Order of two Bloch levels at Γ in a base-centred orthorhombic lattice with space group C222₁

A particle in the infinite continuum has H = −∇² + V, with

V = 2.5 C₁ − 3 C₂ + 2 C₃
C₁ = cos x sin y sin z
C₂ = sin x cos y cos z
C₃ = sin 2x cos z

The coordinates are the phases bᵢ·r of the conventional cell's reciprocal basis, so ∇² = ∂x² + 1.5∂y² + 2∂z², with energies in units of ħ²b₁²/2m. Reciprocal vectors G = (h, j, l) have integer entries with h + j even, and |G|² = h² + 1.5j² + 2l².

At Bloch vector k = (0, 0, 0), sector A is odd under (x, y, z) → (−x, −y, z + π) and (−x, y, −z + π). Sector B is even under (−x, y, −z + π), and odd under (−x, −y, z + π). Bound their lowest levels, E_A and E_B, and Δ = E_B − E_A.

Bounds are rounded outwards (lower ones down, upper ones up). Percentages and bounds on Δ come from the printed numbers.

Term by term V ≥ −(2.5×1 + 3×1 + 2×1) = −7.5, and subdividing the cell proves V ≥ v = −4.35.

Sector A has symmetrized waves of kinetic energy 2, 2.5, 4, …, of which twelve are needed.

function | kinetic energy t | mean square
f₁ = cos z | 2 | 1/2
f₂ = sin x cos y | 2.5 | 1/4
f₃ = sin 2x | 4 | 1/2
f₄ = cos x cos y cos z | 4.5 | 1/8
f₅ = cos 2x cos z | 6 | 1/4
f₆ = cos 2y cos z | 8 | 1/4
f₇ = cos x sin y sin 2z | 10.5 | 1/8
f₈ = sin x cos y cos 2z | 10.5 | 1/8
f₉ = cos 2x cos 2y cos z | 12 | 1/8
f₁₀ = sin 2x sin 2y sin z | 12 | 1/8
f₁₁ = sin 2x cos 2z | 12 | 1/4
f₁₂ = cos 3x cos y cos z | 12.5 | 1/8

C₁f₁ = (1/2) f₇
C₂f₁ = (1/2) f₂ + (1/2) f₈
C₃f₁ = (1/2) f₃ + (1/2) f₁₁
Vf₁ = −1.5 f₂ + f₃ + 1.25 f₇ − 1.5 f₈ + f₁₁
C₁f₂ = (1/4) f₁₀
C₂f₂ = (1/4) f₁ − (1/4) f₅ + (1/4) f₆ − (1/4) f₉
C₃f₂ = (1/2) f₄ − (1/2) f₁₂
Vf₂ = −0.75 f₁ + f₄ + 0.75 f₅ − 0.75 f₆ + 0.75 f₉ + 0.625 f₁₀ − f₁₂

So f₁ has energy θ = 2, and squared couplings (after normalization) w₂ = 1.5²/2 = 1.125, w₃ = 1² = 1, w₇ = 1.25²/4 = 0.390625, w₈ = 1.5²/4 = 0.5625 and w₁₁ = 1²/2 = 0.5. Orthogonal to f₁ and f₂, H ≥ t + v ≥ 4 − 4.35 = −0.35. So E = −0.82 is a lower bound if the Schur complement of H − E on f₁ and f₂ is nonnegative. Each other function lowers that by at most the product of its couplings over t + v − E, which leaves 1/2 × [[a, b], [b, c]], with
a = 2.82 − 1/0.47 − 0.953125/6.97 − 0.5/8.47 ≥ 0.496
c = 1.66 − 0.25/0.97 − 0.28125/2.47 − 0.28125/4.47 − (61/256)/8.47 − 0.25/8.97 ≥ 1.169
b = −0.75
As a > 0 and ac ≥ b², E_A ≥ −0.82. From above, f₁ + u f₂ has energy (2 − 1.5 u + 1.25 u²)/(1 + 0.5 u²), and u = 1.1 gives E_A ≤ 1.17.

Sector B starts at t = 2, 2.5, 4.5, …, of which eleven are needed.

function | t | mean square
g₁ = sin z | 2 | 1/2
g₂ = cos x sin y | 2.5 | 1/4
g₃ = sin x sin y cos z | 4.5 | 1/8
g₄ = cos 2x sin z | 6 | 1/4
g₅ = cos 2y sin z | 8 | 1/4
g₆ = sin x cos y sin 2z | 10.5 | 1/8
g₇ = cos x sin y cos 2z | 10.5 | 1/8
g₈ = sin 2x sin 2y cos z | 12 | 1/8
g₉ = cos 2x cos 2y sin z | 12 | 1/8
g₁₀ = sin 2x sin 2z | 12 | 1/4
g₁₁ = sin 3x sin y cos z | 12.5 | 1/8

C₁g₁ = (1/2) g₂ − (1/2) g₇
C₂g₁ = (1/2) g₆
C₃g₁ = (1/2) g₁₀
Vg₁ = 1.25 g₂ − 1.5 g₆ − 1.25 g₇ + g₁₀
C₁g₂ = (1/4) g₁ + (1/4) g₄ − (1/4) g₅ − (1/4) g₉
C₂g₂ = (1/4) g₈
C₃g₂ = (1/2) g₃ + (1/2) g₁₁
Vg₂ = 0.625 g₁ + g₃ + 0.625 g₄ − 0.625 g₅ − 0.75 g₈ − 0.625 g₉ + g₁₁

Here θ = 2, and w₂ = 1.25²/2 = 0.78125, w₆ = 1.5²/4 = 0.5625, w₇ = 1.25²/4 = 0.390625 and w₁₀ = 1²/2 = 0.5. Keeping g₁ and g₂, with E = −0.14 below 4.5 − 4.35:
a = 2.14 − 0.953125/6.29 − 0.5/7.79 ≥ 1.924
c = 1.32 − 0.25/0.29 − 0.1953125/1.79 − 0.1953125/3.79 − (61/256)/7.79 − 0.25/8.29 ≥ 0.236
b = 0.625
As a > 0 and ac ≥ b², E_B ≥ −0.14. From above, g₁ + u g₂ has energy (2 + 1.25 u + 1.25 u²)/(1 + 0.5 u²), and u = −1.1 gives E_B ≤ 1.34.

So far −1.31 ≤ Δ ≤ 2.16, which leaves the order open. Now let P project on a sector's n functions of least kinetic energy, listed above or not. Ritz's upper bound ignores the rest. Schur's lower bound keeps the couplings to them, but lowers V to −4.35 among them. Aronszajn's lowers W = V + 4.35 ≥ 0 to WP(PWP)⁻¹PW, and also bounds the second level, which Temple's inequality needs.

sector | n | Ritz (upper) | Schur | Aronszajn | Temple | (upper − best lower)/splitting | time
A | 1 | 2.00 | −2.18 | −1.89 | no bound | 815% | 5 ms
A | 3 | 0.95 | −0.43 | −0.12 | no bound | 224% | 5 ms
A | 7 | 0.79 | 0.51 | 0.54 | −0.15 | 52% | 5 ms
A | 16 | 0.619 | 0.606 | 0.607 | 0.545 | 2.5% | 6 ms
A | 38 | 0.61021 | 0.60942 | 0.60945 | 0.60134 | 0.16% | 9 ms
A | 86 | 0.6095348 | 0.6095310 | 0.6095310 | 0.6094620 | 0.00080% | 19 ms
B | 1 | 2.00 | −2.06 | −1.88 | no bound | 813% | 4 ms
B | 4 | 1.28 | 0.77 | 0.84 | −4.48 | 92% | 4 ms
B | 11 | 1.17 | 1.04 | 1.05 | 0.62 | 25% | 5 ms
B | 26 | 1.0884 | 1.0866 | 1.0867 | 1.0690 | 0.36% | 6 ms
B | 58 | 1.087062 | 1.087001 | 1.087002 | 1.085983 | 0.013% | 10 ms
B | 130 | 1.08700892 | 1.08700878 | 1.08700878 | 1.08700474 | 2.9×10⁻⁵% | 29 ms

Hence 0.47747398 ≤ Δ ≤ 0.47747792, and A is lower. Among all the levels at this k (uncertified), E_A is band 2 and E_B is band 3.

First-order perturbation theory gives Δ = 0, missing the splitting. Second order gives 2 − 1.125/0.5 − 1/2 − 0.953125/8.5 − 0.5/10 ≈ −0.912 for A, which is provably too low, by about 319% of |Δ|. For B it gives 2 − 0.78125/0.5 − 0.953125/8.5 − 0.5/10 ≈ 0.275, which is provably too low, by about 170% of |Δ|.

Against E_A ≈ 0.6095, at n = 7 the Ritz value, 0.7801, is 0.1706 too high and the Schur bound, 0.5193, is 0.0902 too low. The omitted part of the state has mean kinetic energy 12 and mean potential −1.0 (uncertified), where the bound assumes −4.35. Giving every omitted function the least of their kinetic energies, 10, makes the Schur bound 0.4464, which multiplies its error by 1.8. Using the floor −7.5 instead makes the Schur bound 0.2874, which multiplies its error by 3.6.